Frustrating spins 2 and 5/2 on a 6-site fragment of the face-centred cubic lattice

Sites 1, 2, 3, 5, 6 have spin s = 5/2; site 4 has spin s = 2. H = Σ J Sᵢ·Sⱼ over 9 bonds:
J = 2 on 1–4
J = 1 on 1–2, 2–3, 2–5, 2–6
J = x on 1–5, 3–5, 3–6, 5–6
As x rises from 0, bound the first point x* at which the ground state's total spin changes.

Bounds are rounded outwards (lower ones down, upper ones up), and the intercepts and slopes of the states' lines are rounded up. Percentages come from the printed bounds.

Write H = A + xB. For x ≤ 0, Lieb–Mattis applies to the sublattices {1,3,5,6} and {2,4}, of spins 4×5/2 = 10 and 5/2 + 2 = 9/2, so S = 11/2. Let E be the lowest energy with S = 11/2, and F that of the other 14 sectors. Certified diagonalization (0.5 s) gives, at x = 0:
S | multiplets | energy ≥ | slope ⟨B⟩ ≤
3/2 | 360 | −30.316 | −6.599
5/2 | 475 | −32.758 | −0.053
7/2 | 530 | −35.213 | 7.183
9/2 | 525 | −37.678 | 15.239
11/2 | 470 | −40.149 | 24.181
13/2 | 385 | −37.284 | 23.702
15/2 | 290 | −33.085 | 23.692
17/2 | 200 | −27.306 | 23.974
The 7 sectors left out have energy ≥ −27.895.

Split B into solvable pieces, with S(…) summing spins:
  0.5 S(3,5,6)² ≥ 0.5×(1/2)×(3/2) = 0.375
  S₁·S₅ ≥ −(5/2)×(5/2 + 1) = −8.75
Subtract the squares' s(s+1) terms, 1.5×8.75 = 13.125. So B ≥ 0.375 − 8.75 − 13.125 = −21.5. By Weyl, F ≥ −37.678 − 21.5x while E's state at x = 0 gives E ≤ −40.148 + 24.181x, so x* ≥ 2.47/45.681 ≥ 0.0540.

E and F are concave, so they lie above their chords and below their states' lines ⟨A⟩ + x⟨B⟩. The spin holds while one of E's lines is under F's chords, and has changed once one of F's lines is under E's chords. A coarse scan first finds the spin changed at x = 0.5, so start there.
x = 0.5: E ≥ −28.964 with line −36.451 + 14.976x, and F ≥ −34.941 (S = 1/2) with line −27.671 − 14.537x.
  −40.148 + 24.181x minus F's chord is −2.47 at 0 and 6.8835 at 0.5, so x* ≥ 0.5×2.47/9.3535 ≥ 0.13.
  −27.671 − 14.537x minus E's chord is 12.478 at 0 and −5.9755 at 0.5, so x* ≤ 0.5×12.478/18.4535 ≤ 0.34.
x = 0.2: E ≥ −35.352 with line −40.091 + 23.697x, and F ≥ −34.753 (S = 9/2) with line −37.566 + 14.073x.
  [0, 0.2] is safe: at worst, at 0.2, −35.351 < −34.753.
  −40.091 + 23.697x minus F's chord is −0.5986 at 0.2 and 6.6985 at 0.5, so x* ≥ 0.2 + 0.3×0.5986/7.2971 ≥ 0.224.
  −37.566 + 14.073x minus E's chord is 0.6006 at 0.2 and −1.5655 at 0.5, so x* ≤ 0.2 + 0.3×0.6006/2.1661 ≤ 0.284.
x = 0.3: E ≥ −33.011 with line −39.917 + 23.023x, and F ≥ −33.442 (S = 7/2) with line −34.882 + 4.805x.
  −40.091 + 23.697x minus F's chord is −0.5986 at 0.2 and 0.4601 at 0.3, so x* ≥ 0.2 + 0.1×0.5986/1.0587 ≥ 0.2565.
  −37.566 + 14.073x minus E's chord is 0.6006 at 0.2 and −0.3331 at 0.3, so x* ≤ 0.2 + 0.1×0.6006/0.9337 ≤ 0.2644.
x = 0.26: E ≥ −33.9392 with line −40.0149 + 23.3685x, and F ≥ −33.9196 (S = 9/2) with line −37.4699 + 13.6554x.
  [0.2, 0.26] is safe: at worst, at 0.26, −33.939 < −33.920.
  −40.0149 + 23.3685x minus F's chord is −0.01949 at 0.26 and 0.43765 at 0.3, so x* ≥ 0.26 + 0.04×0.01949/0.45714 ≥ 0.2617.
  −37.4699 + 13.6554x minus E's chord is 0.019704 at 0.26 and −0.36228 at 0.3, so x* ≤ 0.26 + 0.04×0.019704/0.381984 ≤ 0.2621.

So 0.2617 ≤ x* ≤ 0.2621. The width is 0.15% of the lower end, and Weyl's bound reached 21% of that end. To first order in x, S = 9/2 would cross at (−37.678 + 40.149)/(24.181 − 15.239) ≈ 0.276. Classical spins start to cant near 0.250. Further diagonalization finds a ground state with S = 9/2 at x = 0.263; S = 1/2 at x = 0.5, 1, 1.5 and 2; S = 3/2 at x = 3 and 5; S = 5/2 at x = 10.